Moment hierarchy for the mixed-spin (1, 1/2) Heisenberg model on the three-dimensional Lieb lattice

Spins 1 (A sites) and 1/2 (B sites) sit on the infinite three-dimensional Lieb lattice (a simple cubic lattice with an extra site on every bond). Its 3D cell has four sites (A, B1 to B3), and B1(0,1,0) is B1 shifted by (0,1,0) cells. Each cell's six bonds are equivalent, with J = 1: A–B1, A–B1(0,1,0), A–B2, A–B2(0,0,1), A–B3, A–B3(−1,0,0).
H = Σ J Sᵢ·Sⱼ counts each bond once, with ħ = 1. Bound the ground-state energy per site, e.

Bounds and proved ranges are rounded outwards (lower ends down, upper ends up). Gaps and percentages come from the printed numbers.

Let c be the mean of ⟨S·S⟩ over the bonds. Then e = 1.5 c. Squares give a first bound. Their four-spin terms cancel by S×S = iS, and an unbonded pair is given its extreme S·S.
Let S be A's spin, and L the sum over B1, B1(0,1,0), B2, B2(0,0,1), B3, B3(−1,0,0). For U = −4S − L + iS×L and V = 4 + S·L,
  0 ≤ U†·U + V² = 48 + 21S·L + 3L².
On average S·L = 6c and L² ≤ 12, so 126c ≥ −84.
Multiplying by 1/84 gives e ≥ −1.0000.

Any state bounds e from above. These repeat a unit along the given cell vectors, perhaps with commuting or disjoint gates on top, so that interval arithmetic can evaluate them on the infinite lattice.
optimized unit | repeated by | e ≤
four unentangled spins | (1,0,0) (0,1,0) (0,0,1) | −0.75 + 10⁻⁶
four spins with 6 commuting gates exp(−iθSᶻSᶻ), one a bond, in local axes | (1,0,0) (0,1,0) (0,0,1) | −0.9141
one 12-site cluster | (1,1,−1) (1,0,1) (0,1,1) | −0.8654
one 12-site cluster joined by three 4-site gates | (1,1,−1) (1,0,1) (0,1,1) | −0.9380

The matrix ⟨P†Q⟩ over any list of operators is positive semidefinite in every state. A ground state averaged over symmetries keeps its energy, so entries can be equated under translations and 48 point operations, and many vanish or coincide by spin symmetries and time reversal. Optimizing over the remaining entries, or moments, is a semidefinite program, whose dual certificate is verified in interval arithmetic. Lists are centred on A and B1, with 1 included, and reach is the sum of an operator's sites' distances from the centre, in bonds. For example, with A, B1, B2 as sites 0 to 2, the matrix's real part, summed over components, includes
P \ Q | S₀ | S₁ | S₂ | iS₀×S₁ | iS₀×S₂
S₀ | 2 | c | c | −c | −c
S₁ | c | 3/4 | ⟨S₁·S₂⟩ | c | 0
S₂ | c | ⟨S₁·S₂⟩ | 3/4 | 0 | c
iS₀×S₁ | −c | c | 0 | 1 − (1/2)c | 2⟨S₁·S₂⟩ − Re⟨(S₀·S₁)(S₀·S₂)⟩
iS₀×S₂ | −c | 0 | c | 2⟨S₁·S₂⟩ − Re⟨(S₀·S₁)(S₀·S₂)⟩ | 1 − (1/2)c

rung | operators added (how many at each centre) | moments | e ≥ | relative gap to −0.9380 | seconds
1 | Sᵢ to reach 1 (7+3) | 4 | −1.8372 | 96% | <0.1
2 | Sᵢ to reach 5 (139+95) | 89 | −1.8372 | 96% | 0.2
3 | Sᵢ·Sⱼ on bonds to reach 9 (150+114) | 205 | −1.2647 | 35% | 0.7
4 | Sᵢ×Sⱼ on bonds to reach 5 (42+22) | 263 | −0.9942 | 6.0% | 1
5 | rank-2 SᵢSⱼ on bonds to reach 9 (150+114) | 433 | −0.9942 | 6.0% | 2
6 | products of spins two steps apart to reach 2 (63+33) | 780 | −0.9656 | 2.9% | 3
7 | three-spin products to reach 5 (84+124) | 1359 | −0.9562 | 1.9% | 5
8 | Sᵢ·Sⱼ on bonds to reach 11 (228+228); Sᵢ×Sⱼ on bonds to reach 11 (228+228); rank-2 SᵢSⱼ on bonds to reach 11 (228+228); products of spins two steps apart to reach 4 (153+123) | 2164 | −0.9531 | 1.6% | 38
Rank 2 is the symmetric traceless part of the tensor product, and pairs two steps apart get all three products. Three-spin products live on connected triples, as Sᵢ(Sⱼ·Sₖ) and Sᵢ·(Sⱼ×Sₖ). The levels of a six-arm star require 6c ≥ −4, but rungs 1, 2 and 3 have −7.349, −7.349 and −5.059. Rung 4 has −3.977.

Starting from rung 7's −0.9562, each group of operators is either dropped or extended by one shell, and the extensions' gains were used to choose rung 8:
operators | e ≥ if dropped | next reach (how many) | moments | e ≥ if extended
Sᵢ | −0.9707 | 6 (177+201) | 1602 | −0.9560
Sᵢ·Sⱼ on bonds | −0.9570 | 11 (228+228) | 1495 | −0.9562
Sᵢ×Sⱼ on bonds | −1.0065 | 7 (72+72) | 1359 | −0.9543
rank-2 SᵢSⱼ on bonds | −0.9562 | 11 (228+228) | 1761 | −0.9562
products of spins two steps apart | −0.9594 | 4 (153+123) | 1715 | −0.9550
three-spin products | −0.9656 | 6 (204+164) | 1963 | −0.9539
Dropping Sᵢ×Sⱼ on bonds costs most, 0.0503 or 276% of that rung's gap. Of the extensions that were run, that of three-spin products gains most, 0.0023 or 13% of that rung's gap. Adding Sᵢ·Sⱼ on bonds gained 0.5725 at first, but only 0.0008 of that is lost by dropping them now.

Rung 8 raises the −1.0000 worked out above to −0.9531, with a separate certificate that isn't printed. So −0.9531 ≤ e ≤ −0.9380, which is 0.1880 to 0.2031 below the unentangled state's −0.75. Quantum Monte Carlo on 864 sites at temperature 1/20 gives an uncertified −0.9418 ± 0.0002, 75% of the way from the lower bound to the upper. Minimizing and maximizing a mean under rung 7 and e ≤ −0.9380 bounds it too.
symmetry-averaged mean | rung 8, uncertified | proved range
S·S on A–A(1,0,0) (2 steps) | 0.717 | 0.484 to 0.879 (valid, but the solve stopped short)
S·S on A–B1(1,0,0) (3 steps) | −0.369 | −0.463 to −0.234
S·S on A–B1(0,−1,0) (3 steps) | −0.369 | −0.506 to −0.168
S·S on A–A(1,1,0) (4 steps) | 0.655 | 0.238 to 0.935
S·S on A–A(2,0,0) (4 steps) | 0.644 | ≥ −0.015